A particle in a convex quadrilateral

The vertices are A(0, 0), B(2, 1), C(1, 2) and D(0, 1). Bound the lowest eigenvalue λ of the continuum −∇² with hard walls.

Bounds are rounded outwards (lower ones down, upper ones up), and mean energies are rounded up. Gaps and errors come from the printed bounds.

Each side has a linear function d that vanishes on it, and a point's distance from it is d/|∇d|.

side | function | length | value at (1, 1) | length/distance
AB | d₁ = 2y − x | √5 | 1 | 5
BC | d₂ = 3 − x − y | √2 | 1 | 2
CD | d₃ = x + 1 − y | √2 | 1 | 2
DA | d₄ = x | 1 | 1 | 1

The area is S = 2, the perimeter P = 6.0645, and the last column adds up to Q = 10.000. As 2d₁ + d₂ + 3d₃ = 6, the inradius is R ≤ 6/(2√5 + √2 + 3√2) ≤ 0.5924. With j = 2.4048255… the first zero of J₀, the classical inequalities for convex regions give:

name | inequality | bound
Hersch | λ ≥ (π/2R)² | 7.030
Makai | λ ≥ (πP/4S)² | 5.671
Faber–Krahn | λ ≥ πj²/S | 9.084
Pólya–Szegő | λ ≤ j²Q/2S | 14.46
Pólya | λ ≤ (πP/2S)² | 22.69

Next, |∇ψ|² = (1/10)(∂xψ − 3∂yψ)² + (1/10)(3∂xψ + ∂yψ)². The longest chords in these directions are (3/7)×(1, −3) (between C and (10/7, 5/7)) and (2/3)×(3, 1) (between B and (0, 1/3)). On a chord t×v, the squared derivative along v costs at least π²/t², so λ ≥ π²(49/90 + 9/40) ≥ 7.594.

Barta's bound is the infimum of −∇²φ/φ for a positive φ. With φ = d₁ d₂ d₃^0.8 d₄^0.3 that ratio is

0.32/d₃² + 0.21/d₄² + 2/(d₁d₂) + 4.8/(d₁d₃) + 0.6/(d₁d₄) + 0.6/(d₂d₄) − 0.48/(d₃d₄).

Exact Bernstein coefficients on 13 triangles show it to be at least 7.32. At (1, 1.2), where d = (1.4, 0.8, 0.8, 1), it is 7.360. This bound is below Faber–Krahn's.

Crouzeix–Raviart elements prove λ₂ ≥ 21.1, so Temple's bound is mean − variance/(21.1 − mean). The trial states are d₁d₂d₃d₄ times a polynomial. The mean energy and variance below belong to the polynomial that is best for Temple, and Rayleigh's upper bound has its own.

degree | terms | mean | variance | Temple | Rayleigh | gap/Rayleigh | time
0 | 1 | 12.79 | 93.9 | 1.49 | 12.79 | 88% | 4 ms
1 | 3 | 11.58 | 20.6 | 9.41 | 11.58 | 19% | 5 ms
2 | 6 | 11.43 | 7.41 | 10.66 | 11.36 | 6.2% | 6 ms
4 | 15 | 12.545 | 11.7 | 11.17 | 11.33 | 1.4% | 10 ms
6 | 28 | 12.771 | 12.68 | 11.248 | 11.313 | 0.57% | 20 ms
8 | 45 | 12.675 | 11.972 | 11.253 | 11.3100 | 0.50% | 30 ms

Lehmann–Goerisch with 361 quintic finite-element functions gives 11.30808 ≤ λ ≤ 11.30810. Measured from the latter, Temple's error at degree 8 is about 29 times Rayleigh's. At D, with 135.0°, ψ grows as r^1.33, but these polynomials as r².